Which occupied and virtual blocks of T1 and T2 matter: 8 electrons in 7 orbitals of the molecule C#CN=N with its C2–N3 bond stretched to 2.95 Å

The molecule C₂H₂N₂ (SMILES C#CN=N, with its heavy atoms numbered from the left), with its C2–N3 bond stretched from 1.31 to 2.95 Å. It lies in the xy plane. Bond lengths in Å: C1–C2 1.21; N3–N4 1.22. We keep 8 electrons in 7 localized RHF/6-31G* orbitals, and freeze the other 20. Filled in the mean field: 1 = sp(N3), 2 = σ(C2–N3), 3 = π(C1–C2), 4 = πz(C1–C2). Empty: 5 = σ*(C2–N3–N4), 6 = π*(C1–C2), 7 = πz*(C1–C2).

H = Σ h_pq E_pq + ½ Σ (pq|rs)(E_pq E_rs − δ_qr E_ps), where E_pq = a_p†a_q + b_p†b_q, and a and b annihilate up and down electrons. Our bounds are for this finite model, defined by these rounded integrals, with h_pq = h_qp, (pq|rs) = (qp|rs) = (rs|pq) and all others zero. Repulsion integrals under 5 were replaced by their mean field. All energies are in millihartree.
h11 = −2872, h22 = −2732, h33 = −2592, h44 = −2591, h55 = −2362, h66 = −2335, h77 = −2334, h12 = −54, h13 = −5, h15 = 94, h16 = −6, h23 = −8, h25 = −184, h26 = 11, h35 = −5, h36 = 213, h47 = 212, h56 = 7
(11|11) = 794, (11|22) = 306, (11|33) = 154, (11|44) = 153, (11|55) = 540, (11|66) = 162, (11|77) = 161, (22|22) = 480, (22|33) = 329, (22|44) = 329, (22|55) = 349, (22|66) = 373, (22|77) = 373, (33|33) = 476, (33|44) = 437, (33|55) = 203, (33|66) = 480, (33|77) = 445, (44|44) = 477, (44|55) = 202, (44|66) = 445, (44|77) = 480, (55|55) = 508, (55|66) = 221, (55|77) = 221, (66|66) = 515, (66|77) = 474, (77|77) = 515
(12|12) = 22, (15|15) = 77, (23|23) = 22, (24|24) = 21, (25|25) = 129, (26|26) = 41, (27|27) = 41, (34|34) = 20, (35|35) = 6, (36|36) = 132, (37|37) = 13, (45|45) = 5, (46|46) = 13, (47|47) = 133, (56|56) = 11, (57|57) = 11, (67|67) = 20
(11|12) = −12, (11|16) = 6, (11|23) = 16, (11|25) = −156, (11|26) = −6, (11|35) = −17, (11|36) = −27, (11|47) = −27, (11|56) = −5, (22|12) = 11, (22|15) = −21, (22|25) = 96, (22|36) = −103, (22|47) = −103, (33|12) = 5, (33|15) = −12, (33|23) = −8, (33|25) = 94, (33|35) = 12, (33|36) = 8, (33|47) = 6, (44|12) = 5, (44|15) = −12, (44|23) = −7, (44|25) = 95, (44|35) = 11, (44|36) = 6, (44|47) = 8, (55|23) = 10, (55|25) = −90, (55|35) = −12, (55|36) = −46, (55|47) = −46, (66|12) = 6, (66|15) = −13, (66|23) = −8, (66|25) = 115, (66|35) = 12, (66|36) = −10, (66|47) = −8, (77|12) = 6, (77|15) = −13, (77|23) = −7, (77|25) = 115, (77|35) = 11, (77|36) = −9, (77|47) = −11
(12|15) = −40, (12|25) = 5, (15|25) = −7, (23|25) = −6, (23|26) = −28, (23|35) = 8, (23|56) = −14, (24|27) = −28, (24|45) = 9, (24|57) = −14, (25|35) = 10, (25|36) = −41, (25|47) = −41, (26|35) = −12, (26|56) = 20, (27|45) = −12, (27|57) = 20, (34|67) = 17, (35|56) = −6, (36|47) = 105, (36|56) = 5, (37|46) = 13, (45|57) = −6

We want the energy E of the lowest singlet to within 0.7, using only some blocks of the three-index conditions. A block takes each factor from one class of the mean field's orbitals: occupied (o), {1,2,3,4}; virtual (v), {5,6,7}. The variational 2-RDM (two-electron reduced density matrix) lower bound, or bootstrap, is a semidefinite program. Its unknowns are the one- and two-body moments (expectation values), and it minimizes ⟨H⟩ under conditions that the true state meets. The moments that it finds, the minimizer, need not be those of any state. They can be taken real, and averaged over spin rotations and the changes of orbitals' signs that leave H unchanged. We start with the sum rules ⟨N⟩ = 8, ⟨E_pq N⟩ = 8⟨E_pq⟩ and ⟨S²⟩ = 0, and with ⟨O†O⟩ ≥ 0 for every O that removes two electrons (the P condition), adds two (Q) or moves one (G). At each step we try further conditions, shortlist them, and from that list keep the cheapest that meets the target, or else the cheapest that gains at least three quarters as much as the best. A new block can be a matrix of its own, or share one with other blocks, which adds the entries between them. If it joins the last matrix that we kept, we count only the rise in cost.

For orbital 1, say, α1 = a1†a1, β1 = b1†b1, α1′ = 1 − α1, n1 = E11, m1 = 2 − n1, S1 is its spin, and z1 and d1 project on zero and double occupation. A configuration lists the number of electrons in each orbital. The upper bound comes from a trial state, here the lowest singlet eigenvector, at −12805.95. Its main configurations, with their weights rounded down, are 2222000 80.0%, 2022200 6.3%, 2122100 4.5%, 2211011 1.7%, 2220002 1.4%, 2202020 1.4%. Numbers are computed in floating point unless they are called proved. Proved bounds are rounded outwards. Unproved energies and gains can be off by 1 in their last digit, as we round them so that they add up. Working uses the printed numbers, an expectation value given without working uses the unrounded moments, and a 0 may be a small number rounded.

Step 1. P, Q and G give −12819.91, which leaves a gap of 13.96. We show a few of the moments, rounded, in units of 10⁻³. We mostly pick ones that differ a lot from the trial state's, or that a test below depends on.
moment | meaning | trial state | minimizer
d7 | πz*(C1–C2) doubly occupied | 20 | 32
m2m3 | holes in σ(C2–N3) times holes in π(C1–C2) | 29 | 80
m3n5 | holes in π(C1–C2) times electrons in σ*(C2–N3–N4) | 30 | 82
m4n7 | holes in πz(C1–C2) times electrons in πz*(C1–C2) | 112 | 151
E43² | a pair from π(C1–C2) to πz(C1–C2) | 8 | −8
E24E75 | electrons from πz(C1–C2) to σ(C2–N3) and from σ*(C2–N3–N4) to πz*(C1–C2) | 88 | 106
E63E74 | electrons from π(C1–C2) to π*(C1–C2) and from πz(C1–C2) to πz*(C1–C2) | −265 | −314
Against the trial state, the minimizer changes the terms of H that move no electrons by +16.4. Among the others, it saves most on moving two electrons from π(C1–C2) and πz(C1–C2) to π*(C1–C2) and πz*(C1–C2) (−10.2), then an electron from σ(C2–N3) to σ*(C2–N3–N4) (−5.0), then a pair from σ(C2–N3) to π*(C1–C2) (−4.4).
With K = n5 + n6 + n7 electrons excited, ⟨K(K − 1)⟩/⟨K⟩ would be 1 for double excitations alone. It is 1.08 in the trial state and 1.58 in the minimizer, whose excitations come in larger bunches.

To find the numbered tests, we scan thousands of simple three-index inequalities at the minimizer, and pick a few that it breaks, favouring short ones with a large estimated gain.

Erdahl's T1 condition is ⟨O†O + OO†⟩ ≥ 0 for any sum O of products of three annihilators. The three-body terms cancel.
(1) This tests the amplitude for moving two electrons from πz(C1–C2) and π*(C1–C2) to π(C1–C2) and πz*(C1–C2) with the T1 operators u = b3a4a6, v = a4b4a7 and w = a3b3a7, writing (u,v) for ⟨u†v + vu†⟩.
(u,u) = ⟨β3α4α6 + β3′α4′α6′⟩ = ⟨½ n6 + ¼ m3m4 − ¼ m3n6 − ¼ m4n6 − ⅓ S3·S4 − ⅓ S3·S6 + ⅓ S4·S6⟩ = ½(86) + ¼(36) − ¼(151) − ¼(43) − ⅓(−14) − ⅓(−14) + ⅓(8) = 15.5
(v,v) = ⟨α4β4α7 + α4′β4′α7′⟩ = ⟨½ n7 + z4 − ½ m4n7⟩ = ½(87) + 29 − ½(151) = −3, which is already impossible
(w,w) = ⟨α3β3α7 + α3′β3′α7′⟩ = ⟨½ n7 + z3 − ½ m3n7⟩ = ½(87) + 30 − ½(45) = 51
(u,v) = ⟨−a7†b4†b3a6⟩ = ⟨−⅓ E43E76 − ⅙ E73E46⟩ = −⅓(−7) − ⅙(−4) = 3
(u,w) = ⟨−a3†a7†a6a4⟩ = ⟨−⅙ E34E76 + ⅙ E74E36⟩ = −⅙(−88) + ⅙(101) = 31.5
(v,w) = ⟨a4†b4†b3a3⟩ = ⟨½ E43²⟩ = ½(−8) = −4
For O = 3u − 3v − 2w, (O,O) = 9(15.5) + 9(−3) + 4(51) − 18(3) − 12(31.5) + 12(−4) = −163.5, which is impossible. The trial state gives 37.

T2 is like T1, but for products of a creator followed by two annihilators.
(2) This tests the amplitude for moving two electrons from πz(C1–C2) and σ*(C2–N3–N4) to σ(C2–N3) and πz*(C1–C2) with the T2 operators u = b7†a4a7, v = b5†a2a7 and w = b2†a2a7.
(u,u) = ⟨α4α7β7′ + α4′α7′β7⟩ = ⟨½ n7 − d7 + ⅔ S4·S7⟩ = ½(87) − 32 + ⅔(−14) ≈ 2.2
(v,v) = ⟨α2β5′α7 + α2′β5α7′⟩ = ⟨½ n7 + ¼ m2n5 − ¼ m2n7 − ¼ n5n7 + ⅓ S2·S5 + ⅓ S2·S7 + ⅓ S5·S7⟩ = ½(87) + ¼(381) − ¼(78) − ¼(68) + ⅓(−39) + ⅓(6) + ⅓(−11) ≈ 88
(w,w) = ⟨α2β2′α7 + α2′β2α7′⟩ = ⟨½ m2 − z2 + ⅔ S2·S7⟩ = ½(220) − 82 + ⅔(6) = 32
(u,v) = ⟨−a2†b7†b5a4⟩ = ⟨−⅓ E24E75 − ⅙ E74E25⟩ = −⅓(106) − ⅙(−46) ≈ −27.7
(u,w) = ⟨−a2†b7†b2a4⟩ = ⟨⅙ E74m2 − ⅓ E72E24⟩ = ⅙(−28) − ⅓(21) ≈ −11.7
(v,w) = ⟨b5†b2α2′ − b5†b2α7⟩ = ⟨½ E52m2 − ⅓ E52n7 − ⅙ E72E57⟩ = ½(84) − ⅓(−24) − ⅙(−1) ≈ 50
For O = 7u + 3v − 2w, (O,O) = 49(2.2) + 9(88) + 4(32) + 42(−27.7) − 28(−11.7) − 12(50) = −408, which is impossible. The trial state gives 194.

A condition's cost is its number of Lagrange multipliers: one for an equation or inequality, and r(r + 1)/2 for each spin block with r rows, which makes 3724 for P, Q and G. Its least eigenvalue is that of its matrix at the current minimizer, in the moments' units, with a row for each distinct product of operators. Its gain is the rise in the bound when we add it and solve again.
condition | cost | least eigenvalue | gain
T1 on ooo | 220 | 828 | 0.00
T1 on oov | 1347 | −12 | 4.59
T1 on ovv | 744 | −10 | 2.17
T1 on vvv | 37 | 813 | 0.00
T2 on o†oo | 2380 | 0.82 | 0.00
T2 on o†ov | 5832 | −13 | 2.31
T2 on o†vv | 744 | 806 | 0.00
T2 on v†oo | 1347 | 810 | 0.00
T2 on v†ov | 3294 | −9.4 | 4.33
T2 on v†vv | 423 | −0.28 | 0.00
We keep T1 on oov, and the gap falls to 9.37.

Step 2. The unit is now 10⁻⁴.
moment | meaning | trial state | minimizer
d7 | πz*(C1–C2) doubly occupied | 204 | 259
n5 | electrons in σ*(C2–N3–N4) | 2236 | 2569
m3n5 | holes in π(C1–C2) times electrons in σ*(C2–N3–N4) | 302 | 735
m3n6 | holes in π(C1–C2) times electrons in π*(C1–C2) | 1101 | 1296
E52 | an electron from σ(C2–N3) to σ*(C2–N3–N4) | −2067 | −1913
⟨K(K − 1)⟩/⟨K⟩ is 1.34, against 1.08 in the trial state.

(3) This tests the amplitude for moving two electrons from πz(C1–C2) and σ*(C2–N3–N4) to σ(C2–N3) and πz*(C1–C2) with the T2 operators u = b7†a4a7, v = b5†a2a7 and w = b6†a4a6.
(u,u) = ⟨α4α7β7′ + α4′α7′β7⟩ = ⟨½ n7 − d7 + ⅔ S4·S7⟩ = ½(841) − 259 + ⅔(−149) ≈ 62
(v,v) = ⟨α2β5′α7 + α2′β5α7′⟩ = ⟨½ n7 + ¼ m2n5 − ¼ m2n7 − ¼ n5n7 + ⅓ S2·S5 + ⅓ S2·S7 + ⅓ S5·S7⟩ = ½(841) + ¼(3866) − ¼(584) − ¼(553) + ⅓(−413) + ⅓(14) + ⅓(−93) ≈ 939
(w,w) = ⟨α4α6β6′ + α4′α6′β6⟩ = ⟨½ n6 − d6 + ⅔ S4·S6⟩ = ½(821) − 258 + ⅔(69) = 198.5
(u,v) = ⟨−a2†b7†b5a4⟩ = ⟨−⅓ E24E75 − ⅙ E74E25⟩ = −⅓(1085) − ⅙(−521) ≈ −275
(u,w) = ⟨−a6†b7†b6a7⟩ = ⟨⅔ S6·S7⟩ = ⅔(−86) ≈ −57
(v,w) = 0
For O = 3u + v + w, (O,O) = 9(62) + 939 + 198.5 + 6(−275) + 6(−57) + 2(0) = −296.5, which is impossible. The trial state gives 229.

(4) This tests the amplitude for moving an electron from σ(C2–N3) to σ*(C2–N3–N4) with the T1 operators u = a3b3a6, v = b2a5a6 and w = a2b2a6.
(u,u) = ⟨α3β3α6 + α3′β3′α6′⟩ = ⟨½ n6 + z3 − ½ m3n6⟩ = 10
(v,v) = ⟨β2α5α6 + β2′α5′α6′⟩ = ⟨½ m2 − ¼ m2n5 − ¼ m2n6 + ¼ n5n6 − ⅓ S2·S5 − ⅓ S2·S6 + ⅓ S5·S6⟩ = 284
(w,w) = ⟨α2β2α6 + α2′β2′α6′⟩ = ⟨½ n6 + z2 − ½ m2n6⟩ = 858
(u,v) = ⟨−a5†b2†b3a3⟩ = ⟨−½ E23E53⟩ = −21
(u,w) = ⟨a3†b3†b2a2⟩ = ⟨½ E32²⟩ = 57
(v,w) = ⟨a5†a2β2′ − a5†a2α6⟩ = ⟨½ E52m2 − ⅙ E52n6 + ⅙ E62E56⟩ = 476
For O = 4u + 3v − 2w, (O,O) = 16(10) + 9(284) + 4(858) + 24(−21) − 16(57) − 12(476) = −980, which is impossible. The trial state gives 619.

From here on we list a block on its own only if its least eigenvalue is negative, and among the six lowest for single blocks. We try only a few shared matrices: up to five that add a block to the last matrix that we kept and, from step 3, up to two that pair new blocks of the other type, T1 or T2. Where there are more to choose from, we compare their least eigenvalues, and favour low ones. We solve with 12 conditions, and list 6.
condition | cost | least eigenvalue | gain
T1 on ovv | 744 | −46 | 0.29
T2 on o†ov | 5832 | −10 | 0.08
T2 on v†ov | 3294 | −48 | 0.96
T1 on oov and ooo in one matrix | 1252 | −21 | 0.91
T1 on oov and ovv in one matrix | 2688 | −103 | 3.57
T1 on oov and vvv in one matrix | 439 | −61 | 1.26
The last addition has cut the gain of T1 on ovv from 2.17 to 0.29. We keep T1 on oov and ovv in one matrix, and the gap falls to 5.80.

Step 3.
moment | meaning | trial state | minimizer
m3 | holes in π(C1–C2) | 735 | 825
S2·S3 | spin correlation of σ(C2–N3) and π(C1–C2) | −94 | −131
S5·S6 | spin correlation of σ*(C2–N3–N4) and π*(C1–C2) | −87 | −121
E52E74 | electrons from σ(C2–N3) to σ*(C2–N3–N4) and from πz(C1–C2) to πz*(C1–C2) | 980 | 1265
E63E74 | electrons from π(C1–C2) to π*(C1–C2) and from πz(C1–C2) to πz*(C1–C2) | −2648 | −2962

We solve with 12 conditions, and list 6.
condition | cost | least eigenvalue | gain
T2 on o†ov | 5832 | −3.4 | 0.01
T2 on v†ov | 3294 | −8.1 | 0.06
T1 on oov, ovv and ooo in one matrix | 2020 | −26 | 1.29
T1 on oov, ovv and vvv in one matrix | 739 | −32 | 0.61
T2 on o†ov and o†vv in one matrix | 10608 | −27 | 0.17
T2 on o†ov and v†vv in one matrix | 9279 | −22 | 0.26
We keep T1 on oov, ovv and ooo in one matrix, and the gap falls to 4.51.

Step 4.
moment | meaning | trial state | minimizer
m3 | holes in π(C1–C2) | 735 | 824
m4 | holes in πz(C1–C2) | 731 | 817
n6 | electrons in π*(C1–C2) | 733 | 811
E63² | a pair from π(C1–C2) to π*(C1–C2) | −2651 | −2771
E63E74 | electrons from π(C1–C2) to π*(C1–C2) and from πz(C1–C2) to πz*(C1–C2) | −2648 | −2922
Against the trial state, the minimizer changes the terms of H that move no electrons by +6.2. Among the others, it saves most on moving two electrons from π(C1–C2) and πz(C1–C2) to π*(C1–C2) and πz*(C1–C2) (−5.4).

We solve with 10 conditions, and list 4.
condition | cost | least eigenvalue | gain
T2 on v†ov | 3294 | −2.1 | 0.00
T1 on oov, ovv, ooo and vvv in one matrix | 903 | −25 | 0.53
T2 on o†ov and o†vv in one matrix | 10608 | −21 | 0.20
T2 on v†oo and v†ov in one matrix | 8745 | −19 | 0.15
We keep T1 on oov, ovv, ooo and vvv in one matrix, and the gap falls to 3.98.

Step 5.
moment | meaning | trial state | minimizer
m3 | holes in π(C1–C2) | 735 | 817
m4 | holes in πz(C1–C2) | 731 | 812
m1m3 | holes in sp(N3) times holes in π(C1–C2) | 5 | 77
E74² | a pair from πz(C1–C2) to πz*(C1–C2) | −2686 | −2812
E63E74 | electrons from π(C1–C2) to π*(C1–C2) and from πz(C1–C2) to πz*(C1–C2) | −2648 | −2915

We solve with 8 conditions, and list 4.
condition | cost | least eigenvalue | gain
T2 on o†ov | 5832 | −0.01 | 0.00
T2 on v†ov | 3294 | −1.5 | 0.01
T2 on v†oo and v†ov in one matrix | 8745 | −17 | 0.11
T2 on o†ov and o†vv in one matrix | 10608 | −15 | 0.17
We keep T2 on o†ov and o†vv in one matrix, and the gap falls to 3.81.

Step 6.
moment | meaning | trial state | minimizer
m3 | holes in π(C1–C2) | 735 | 815
m4 | holes in πz(C1–C2) | 731 | 810
m1m3 | holes in sp(N3) times holes in π(C1–C2) | 5 | 78
E74² | a pair from πz(C1–C2) to πz*(C1–C2) | −2686 | −2778
E63E74 | electrons from π(C1–C2) to π*(C1–C2) and from πz(C1–C2) to πz*(C1–C2) | −2648 | −2949

We solve with 8 conditions, and list 4.
condition | cost | least eigenvalue | gain
T2 on o†ov, o†vv and o†oo in one matrix | 12268 | −12 | 0.20
T2 on o†ov, o†vv and v†oo in one matrix | 8763 | −9.7 | 0.09
T2 on o†ov, o†vv and v†ov in one matrix | 14958 | −12 | 0.29
T2 on o†ov, o†vv and v†vv in one matrix | 4527 | −9.6 | 0.26
We keep T2 on o†ov, o†vv and v†vv in one matrix, and the gap falls to 3.55.

Step 7.
moment | meaning | trial state | minimizer
m3 | holes in π(C1–C2) | 735 | 820
m4 | holes in πz(C1–C2) | 731 | 812
m1m3 | holes in sp(N3) times holes in π(C1–C2) | 5 | 67
E63² | a pair from π(C1–C2) to π*(C1–C2) | −2651 | −2731
E63E74 | electrons from π(C1–C2) to π*(C1–C2) and from πz(C1–C2) to πz*(C1–C2) | −2648 | −2942
Against the trial state, the minimizer changes the terms of H that move no electrons by +6.4. Among the others, it saves most on moving two electrons from π(C1–C2) and πz(C1–C2) to π*(C1–C2) and πz*(C1–C2) (−5.7).

We solve with 6 conditions, and list 3.
condition | cost | least eigenvalue | gain
T2 on o†ov, o†vv, v†vv and o†oo in one matrix | 14212 | −11 | 0.26
T2 on o†ov, o†vv, v†vv and v†oo in one matrix | 10221 | −15 | 0.47
T2 on o†ov, o†vv, v†vv and v†ov in one matrix | 17226 | −11 | 0.25
We keep T2 on o†ov, o†vv, v†vv and v†oo in one matrix, and the gap falls to 3.08.

We stop here, at our limit of seven steps.

T2′ extends T2 by letting each of its two squares add its own single annihilators, on any of the same orbitals, to O.
These seven additions cost 32314, and fall short of the target. Leaving out each matrix in turn would lose 2.87 and 0.90. For comparison, P, Q and G would leave 3.98 with all of T1 at a cost of 6958, or 1.27 with all of T2′ at a cost of 74781.

For the conditions that we kept, the Lagrange multipliers write H as a constant plus terms with nonnegative expectation values (a sum-of-squares certificate, too long to print). Rounding them and the trial state, checking in exact arithmetic and rounding the result outwards proves −12809.03 ≤ E ≤ −12805.94.
Evaluating the certificate in the trial state shows where the remaining gap is, rounded so as to add up: 0.36 in P, 0.30 in Q, 1.25 in G, 0.53 in T1 on oov, ovv, ooo and vvv in one matrix and 0.64 in T2 on o†ov, o†vv, v†vv and v†oo in one matrix.